Anticommutation bounds for the XYZ model on a 12-site fragment of the honeycomb lattice

With Pauli matrices X, Y, Z on 12 sites, H is the sum of
XᵢXⱼ + 3YᵢYⱼ − 4ZᵢZⱼ on i–j = 1–4, 2–3, 2–5, 4–5, 4–6, 5–7, 6–8, 7–9, 8–9, 8–11, 9–12, 10–11
Bound its lowest eigenvalue E₀.

Bounds, including those on the stars' eigenvalues, are rounded outwards (lower ones down, upper ones up). Percentages come from the printed bounds.

The 36 terms alone give E₀ ≥ −12×1 − 12×3 − 12×4 = −96. If strings P anticommute in pairs, (Σ cP)² = Σ c². Split H into such groups, and add up their minima:
  3Y₁Y₄ + X₄X₅ − 4Z₄Z₆ ≥ −√26
  −4Z₁Z₄ + 3Y₄Y₅ + X₄X₆ ≥ −√26
  3Y₂Y₃ − 4Z₂Z₅ ≥ −5
  −4Z₂Z₃ + 3Y₂Y₅ ≥ −5
  X₂X₅ − 4Z₄Z₅ + 3Y₅Y₇ ≥ −√26
  3Y₄Y₆ − 4Z₆Z₈ ≥ −5
  −4Z₅Z₇ + 3Y₇Y₉ ≥ −5
  3Y₆Y₈ − 4Z₈Z₉ + X₈X₁₁ ≥ −√26
  X₇X₉ + 3Y₈Y₉ − 4Z₉Z₁₂ ≥ −√26
  −4Z₇Z₉ + X₈X₉ + 3Y₉Y₁₂ ≥ −√26
  3Y₈Y₁₁ − 4Z₁₀Z₁₁ ≥ −5
  −4Z₈Z₁₁ + 3Y₁₀Y₁₁ ≥ −5
  the 6 terms left, one by one, ≥ −6
So E₀ ≥ −6×1 − 6×√26 − 6×5 ≥ −66.595.

Halving some terms between two groups does better:
  X₁X₄ + 1.5Y₄Y₅ − 2Z₄Z₆ ≥ −√7.25
  3Y₁Y₄ − 2Z₄Z₅ + X₄X₆ ≥ −√14
  −4Z₁Z₄ + X₄X₅ + 3Y₄Y₆ ≥ −√26
  X₂X₃ − 2Z₂Z₅ ≥ −√5
  3Y₂Y₃ − 2Z₂Z₅ ≥ −√13
  −4Z₂Z₃ + 1.5Y₂Y₅ ≥ −√18.25
  X₂X₅ + 1.5Y₄Y₅ − 4Z₅Z₇ ≥ −√19.25
  1.5Y₂Y₅ − 2Z₄Z₅ + X₅X₇ ≥ −√7.25
  −2Z₄Z₆ + 3Y₆Y₈ ≥ −√13
  3Y₅Y₇ − 2Z₇Z₉ ≥ −√13
  X₆X₈ − 2Z₈Z₉ + 1.5Y₈Y₁₁ ≥ −√7.25
  −4Z₆Z₈ + 1.5Y₈Y₉ + X₈X₁₁ ≥ −√19.25
  X₇X₉ − 2Z₈Z₉ + 3Y₉Y₁₂ ≥ −√14
  3Y₇Y₉ + X₈X₉ − 4Z₉Z₁₂ ≥ −√26
  −2Z₇Z₉ + 1.5Y₈Y₉ + X₉X₁₂ ≥ −√7.25
  1.5Y₈Y₁₁ − 4Z₁₀Z₁₁ ≥ −√18.25
  −2Z₈Z₁₁ + X₁₀X₁₁ ≥ −√5
  −2Z₈Z₁₁ + 3Y₁₀Y₁₁ ≥ −√13
So E₀ ≥ −4×√7.25 − 2×√14 − 2×√26 − 2×√5 − 4×√13 − 2×√18.25 − 2×√19.25 ≥ −64.665.

Or split H into stars, each with half of each of one site's bonds. Their lowest eigenvalues are at least −3.001 for {1,3,10,12}, −4.553 for {2,6,7,11} and −6.646 for {4,5,8,9}, so E₀ ≥ −56.8.

From above, take a stabilizer state with Z₁Z₄ = Z₂Z₃ = Z₂Z₅ = Z₄Z₅ = Z₄Z₆ = Z₅Z₇ = Z₆Z₈ = Z₇Z₉ = Z₈Z₁₁ = Z₉Z₁₂ = Z₁₀Z₁₁ = +1. Then Z₈Z₉ = Z₄Z₅·Z₄Z₆·Z₅Z₇·Z₆Z₈·Z₇Z₉ = +1. The other 24 terms average 0, as each anticommutes with one of these (X₁X₄ with Z₄Z₅, Y₁Y₄ with Z₄Z₅, X₂X₃ with Z₂Z₅, Y₂Y₃ with Z₂Z₅, X₂X₅ with Z₂Z₃, Y₂Y₅ with Z₂Z₃, X₄X₅ with Z₁Z₄, Y₄Y₅ with Z₁Z₄, …). So E₀ ≤ −12×4 = −48.

A Lanczos vector on 4096 states certifies E₀ ≤ −51.10973. Relative to that upper bound, the groups are 27% off, the stars 11% and the stabilizer state 6.1%. A moment bound minimizes ⟨H⟩ requiring only ⟨O†O⟩ ≥ 0, for O in the span of 1 and:
  the 36 single Paulis (108 moments after symmetry): no gain over −96
  the 36 terms, knowing only which anticommute (Lovász): E₀ ≥ −63.454, 24% off
  the terms, with their true products (276 moments): E₀ ≥ −53.895, 5.4% off
  + all strings on a site or bond (660 moments, 0.3 s): E₀ ≥ −51.836, 1.4% off
  + products of touching terms (2781 moments, 9 s): E₀ ≥ −51.198, 0.17% off

Uncertified means of each type of term:
term | Lovász | last relaxation | a ground state
XX | −0.423 | 0.245 | 0.238
YY | −0.597 | −0.299 | −0.285
ZZ | 0.768 | 0.904 | 0.911